Borromean windows of AABB and its parts, in two-Yukawa wells

Particles move in the three-dimensional continuum at zero total momentum, with H = Σkᵢpᵢ² + gΣxᵢⱼ v(rᵢⱼ), p = −i∇ and v(r) = exp(−2r)/r − exp(−r)/r. Here k = ħ²/2m is 1 for A and 1/3 for B, and x is 0.75 for AA, 1 for AB and 0.25 for BB. Like particles are bosons. For AAB, ABB and AABB, numbered as written, bound the critical g above which H has negative spectrum. Which can be bound while none of their parts is?

Bounds are rounded outwards (lower ones down, upper ones up), which can only narrow a proved window. The table's ratios come from the printed bounds, and are also rounded outwards.

Counting nodes at zero energy shows that p² + gv first binds at g₀ ∈ [2.9232, 2.9233]. So a pair binds at g₀(kᵢ + kⱼ)/x, which is in [7.795, 7.796] for AA, [3.897, 3.898] for AB and [7.795, 7.796] for BB.
If the kinetic energy T is at least Σaᵢⱼpᵢⱼ², with each pᵢⱼ conjugate to rᵢⱼ, then H ≥ 0 for g ≤ g₀ min(a/x). The naive shares (kᵢ + kⱼ)/(number of bodies − 1) drop each pair's overall motion, and Hall and Post's (kᵢ + kⱼ)(mᵢ + mⱼ)/Σm do not. Better still, take a simplex with squared edges Dᵢⱼ, put (Dⱼₗ − Dᵢₗ)/2Dᵢⱼ of each spectator's pₗ into pᵢⱼ, match T whenever pᵢ = −pⱼ and the rest vanish, and tune D until a is nearly proportional to x. Shares and their equations are exact rationals, used unrounded, and decimals of a/x are rounded down. In the other direction, a trial state has negative energy above g = ⟨T⟩/⟨−Σxv⟩.

AAB. For AA and AB, the naive a/x = (4/3, 2/3) gives 1.948, and Hall and Post's (16/15, 16/15) gives 3.118. Edges D₁₂ = 3 and D₁₃ = 2 give p₁₂ = (p₁ − p₂)/2 and p₁₃ = (p₁ − p₃)/2 − (1/4)p₂. Matching needs
a₁₂ + (9/8) a₁₃ = 2
(1/4) a₁₂ + (17/16) a₁₃ = 4/3
so T = (4/5) p₁₂² + (16/15) (p₁₃² + p₂₃²). Now a/x ≥ (16/15, 16/15), and nothing binds up to 3.118. A Gaussian with ⟨r²⟩ ≈ (11.3, 7.64) has ⟨T⟩ ≤ 0.7871 and ⟨Σxv⟩ ≤ −0.1651, so its energy is negative from g = 4.768.

ABB. For AB and BB, the naive a/x = (2/3, 4/3) gives 1.948, and Hall and Post's (16/21, 16/7) gives 2.227. Edges D₁₂ = 13 and D₂₃ = 12 give p₁₂ = (p₁ − p₂)/2 − (1/26)p₃ and p₂₃ = (p₂ − p₃)/2. Matching needs
(218/169) a₁₂ + (1/4) a₂₃ = 4/3
(72/169) a₁₂ + a₂₃ = 2/3
so T = (1183/1200) (p₁₂² + p₁₃²) + (37/150) p₂₃². Now a/x ≥ (0.9858, 0.9866), and nothing binds up to 2.881. A Gaussian with ⟨r²⟩ ≈ (8.33, 7.72) has ⟨T⟩ ≤ 0.6044 and ⟨Σxv⟩ ≤ −0.1376, so its energy is negative from g = 4.393.

AABB. For AA, AB and BB, the naive a/x = (8/9, 4/9, 8/9) gives 1.299, and Hall and Post's (2/3, 2/3, 2) gives 1.948. Edges D₁₂ = 69, D₁₃ = 51 and D₃₄ = 40 give p₁₂ = (p₁ − p₂)/2, p₁₃ = (p₁ − p₃)/2 − (3/17)p₂ − (11/102)p₄ and p₃₄ = (p₃ − p₄)/2. Matching needs
a₁₂ + 1.8304 a₁₃ ≈ 2
(1/4) a₁₂ + 1.4789 a₁₃ + (1/4) a₃₄ ≈ 1.333
0.6151 a₁₃ + a₃₄ ≈ 0.6667
so T ≈ 0.5932 p₁₂² + 0.7685 (p₁₃² + p₁₄² + p₂₃² + p₂₄²) + 0.1939 p₃₄². Now a/x ≥ (0.7909, 0.7685, 0.7756), and nothing binds up to 2.246. A Gaussian with ⟨r²⟩ ≈ (10.9, 8.11, 6.44) has ⟨T⟩ ≤ 1.044 and ⟨Σxv⟩ ≤ −0.3031, so its energy is negative from g = 3.445.

Sums of correlated Gaussians (their number and time in brackets) give upper bounds. The last column is the critical g relative to the g at which one of the cluster's pairs first binds, so it is at most 1.
cluster | critical g ≥ | ≤, small basis | ≤, large basis | ratio
AAB | 3.118 | 3.686 (8, 0.2 s) | 3.652 (32, 1.7 s) | [0.799, 0.938]
ABB | 2.881 | 3.449 (8, 0.2 s) | 3.426 (32, 2.4 s) | [0.739, 0.880]
AABB | 2.246 | 2.878 (10, 0.9 s) | 2.865 (48, 21 s) | [0.576, 0.736]
AAB is bound with no bound part for 3.652 < g ≤ 3.897. ABB is bound with no bound part for 3.426 < g ≤ 3.897. AABB is bound with no bound part for 2.865 < g ≤ 2.881.